H in a cavity of radius 4 and in an electric field of 0.15, m = 1: bounding the electron's mean position along the axis from both sides by a moment bootstrap

An electron moves at distance r from a nucleus of charge 1 fixed at the origin. An electric field of 0.15 is parallel to z. A hard wall confines it to r ≤ 4. E is the lowest level with angular momentum 1 about the z axis. In atomic units
  H = −∇²/2 + V, with V = 3z/20 − 1/r.
Take it as known from a trial state that E ≤ 0.095589. The trial state's other means are not bounds, however. The task is to bound the electron's mean position along the axis in the exact state, without a basis set.

The configurations are |z| ≤ r with r ≤ 4. The lowest state is unique and has no nodes beyond those that its symmetry forces, so it is χ times a function of r and z, where χ = x + iy. As ∇²χ = 0, ∇²(χf) = χΔf, where Δf = ∇²f + 2∇χ·∇f/χ. Then
  |∇r|² = 1, |∇z|² = 1, ∇r·∇z = z/r, Δr = 4/r, Δz = 0.
The quantity to bound is the mean of O = z. In the trial state, which comes from a large variational calculation, this mean is about −0.63 (computed).

Let ψ be the lowest state, ⟨X⟩ the mean of X with weight |ψ|², and g = ∇ ln(ψ/χ). For any function f, ⟨f(H − E)⟩ = 0, which after integrating by parts reads
  ⟨f|g|²/2 + f(V − E) − Δf/4⟩ = 0.
For any vector field Y, integrating by parts gives
  ⟨Y·g + div Y/2⟩ = 0,
where div includes the weight |χ|², so that div(h∇v) = ∇h·∇v + hΔv. Here Y and ∇f must stay bounded near the charges, have no jumps, and grow at most like a power, so that no boundary term is left. The bootstrap keeps a few of these identities, forgets that they come from a wave function, and allows any probability distribution of the configuration and of g that satisfies them. The bound is the most extreme mean of any allowed distribution. An identity that this distribution already satisfies can't improve it alone. One that it violates may not either, if other distributions tie with it. To prove a bound, add the identities with multipliers, so that f and Y become sums. Completing the square in g gives
  ⟨f(V − E) − Δf/4 + div Y/2 − |Y|²/(2f)⟩ ≤ 0, provided that f ≥ 0.
As f ≥ 0, this stays true with E raised to 0.095589. Call the function in these brackets U. Then if O + U ≥ C everywhere, ⟨O⟩ ≥ C, and if O − U ≤ C everywhere, ⟨O⟩ ≤ C. “Proved” means that this was verified rigorously for all configurations by Bernstein subdivision. Proved bounds are rounded outwards. Limits are for ε → 0⁺, and a vanishing probability can still add to a mean that is large there. The distributions are rounded, so they meet even the kept identities only to within about 3% of their terms.

Each round scans a list of 26 simple identities for single additions, taking each f with its matching Y. It also looks for groups, by adding all the identities up to some degree and, if they gain, dropping the least useful in turn. It sets aside additions that gain too little, are numerically doubtful, or would bring more than 6 new identities or 14 in all. Of the rest it keeps the one with the largest estimate of ln(old gap/new gap)/(n + 1), even if another has a better bound. Here n is the number of identities added, and the gap is to the trial state's mean of O. Any other additions shown are picked afterwards, and only if their bounds are worse and don't nearly tie.

First the lower bound. Start with (1) and (2):
  (1) f = 1: ⟨|g|²⟩/2 + 3⟨z⟩/20 − ⟨1/r⟩ − E = 0.
  (2) Y = ∇r: ⟨∇r·g⟩ + 2⟨1/r⟩ = 0.
These alone give nothing beyond the range of O itself (computed).

Round 1. Some of the candidate identities:
  (3) Y = r∇z: ⟨r∇z·g⟩ + ⟨z/r⟩/2 = 0.
  (4) Y = ∇z: ⟨∇z·g⟩ = 0.
  (5) f = r: ⟨r|g|²⟩/2 − ⟨1/r⟩ − 1 + 3⟨rz⟩/20 − E⟨r⟩ = 0.
  (6) Y = r∇r: ⟨r∇r·g⟩ + 5/2 = 0.
  (7) Y = r²∇z: ⟨r²∇z·g⟩ + ⟨z⟩ = 0.
Adding identities to those kept so far would give (computed):
  (3): ⟨O⟩ ≥ −3.8
  (7): ⟨O⟩ ≥ −3.9
  (4): ⟨O⟩ ≥ −3.8
  (3), (4), (5) and (6): ⟨O⟩ ≥ −2.9
Keep (3), (4), (5) and (6). Leaving one of them out would give, for example (computed):
  (4), (5) and (6) alone: ⟨O⟩ ≥ −3.5
  (3), (4) and (5) alone: ⟨O⟩ ≥ −3.2
With f = 10.4 − 2.5r and Y = (5 − 0.9r)∇r + (7 − 1.5r)∇z, ⟨O⟩ ≥ −3 is proved.

Round 2. Some of the candidate identities:
  (8) f = rz: ⟨rz|g|²⟩/2 − 3⟨z/r⟩/2 − ⟨z⟩ + 3⟨rz²⟩/20 − E⟨rz⟩ = 0.
  (9) Y = rz∇r: ⟨rz∇r·g⟩ + 3⟨z⟩ = 0.
  (10) f = r²: ⟨r²|g|²⟩/2 − 5/2 − ⟨r⟩ + 3⟨r²z⟩/20 − E⟨r²⟩ = 0.
  (11) Y = r²∇r: ⟨r²∇r·g⟩ + 3⟨r⟩ = 0.
  (12) f = r³: ⟨r³|g|²⟩/2 − 9⟨r⟩/2 − ⟨r²⟩ + 3⟨r³z⟩/20 − E⟨r³⟩ = 0.
  (13) Y = r³∇r: ⟨r³∇r·g⟩ + 7⟨r²⟩/2 = 0.
  (14) Y = r³∇z: ⟨r³∇z·g⟩ + 3⟨rz⟩/2 = 0.
  (15) Y = z∇r: ⟨z∇r·g⟩ + 5⟨z/r⟩/2 = 0.
Adding identities to those kept so far would give (computed):
  (8) and (9): ⟨O⟩ ≥ −2.82
  (7), (10), (11), (12), (13) and (14): ⟨O⟩ ≥ −1.73
  (15): no gain (meaning under about 1% of what is left to gain)
Keep (7), (10), (11), (12), (13) and (14). Leaving one of them out would give, for example (computed):
  (7), (10), (11), (12) and (14) alone: ⟨O⟩ ≥ −2.17
  (7), (10), (11), (12) and (13) alone: ⟨O⟩ ≥ −1.98
With f = 10.41 − 14.8r + 7.9r² − 1.2r³ and Y = (4.5 − 8.5r + 6r² − r³)∇r + (7.1 − 8.9r + 5r² − 0.8r³)∇z, ⟨O⟩ ≥ −1.78 is proved.
One more round was tried, but did not end in a better proved bound.

Now the upper bound. Start with (1) and (2).
With f = 6.7 and Y = 4∇r, ⟨O⟩ ≤ 1.6 is proved.

Round 1. Some of the candidate identities:
  (16) f = z: ⟨z|g|²⟩/2 + 3⟨z²⟩/20 − ⟨z/r⟩ − E⟨z⟩ = 0.
Adding identities to those kept so far would give (computed):
  (6): ⟨O⟩ ≤ 1.42
  (10), (12) and (16): ⟨O⟩ ≤ 0.71
  (4): ⟨O⟩ ≤ 1.39
Keep (10), (12) and (16). Leaving one of them out would give, for example (computed):
  (12) and (16) alone: ⟨O⟩ ≤ 0.80
  (10) and (16) alone: ⟨O⟩ ≤ 1.08
With f = 6.9 + 0.4z + 0.6r² − 0.2r³ and Y = 5.5∇r, ⟨O⟩ ≤ 0.76 is proved.

Round 2. Some of the candidate identities:
  (17) Y = z∇z: ⟨z∇z·g⟩ + 1/2 = 0.
  (18) Y = z²∇r: ⟨z²∇r·g⟩ + 3⟨z²/r⟩ = 0.
Adding identities to those kept so far would give (computed):
  (17): no gain
  (4): ⟨O⟩ ≤ 0.65
  (3): ⟨O⟩ ≤ 0.66
  (18): ⟨O⟩ ≤ 0.69
  (5), (11) and (13): ⟨O⟩ ≤ 0.40
Keep (5), (11) and (13). Leaving one of them out would give, for example (computed):
  (5) and (11) alone: ⟨O⟩ ≤ 0.65
  (5) and (13) alone: ⟨O⟩ ≤ 0.67
With f = 16.3 − 13r + 0.37z + 6.04r² − 0.9r³ and Y = (2.2 + 1.4r² − 0.3r³)∇r, ⟨O⟩ ≤ 0.45 is proved.
One more round was tried, but did not end in a better proved bound.

Together, −1.78 ≤ ⟨O⟩ ≤ 0.45.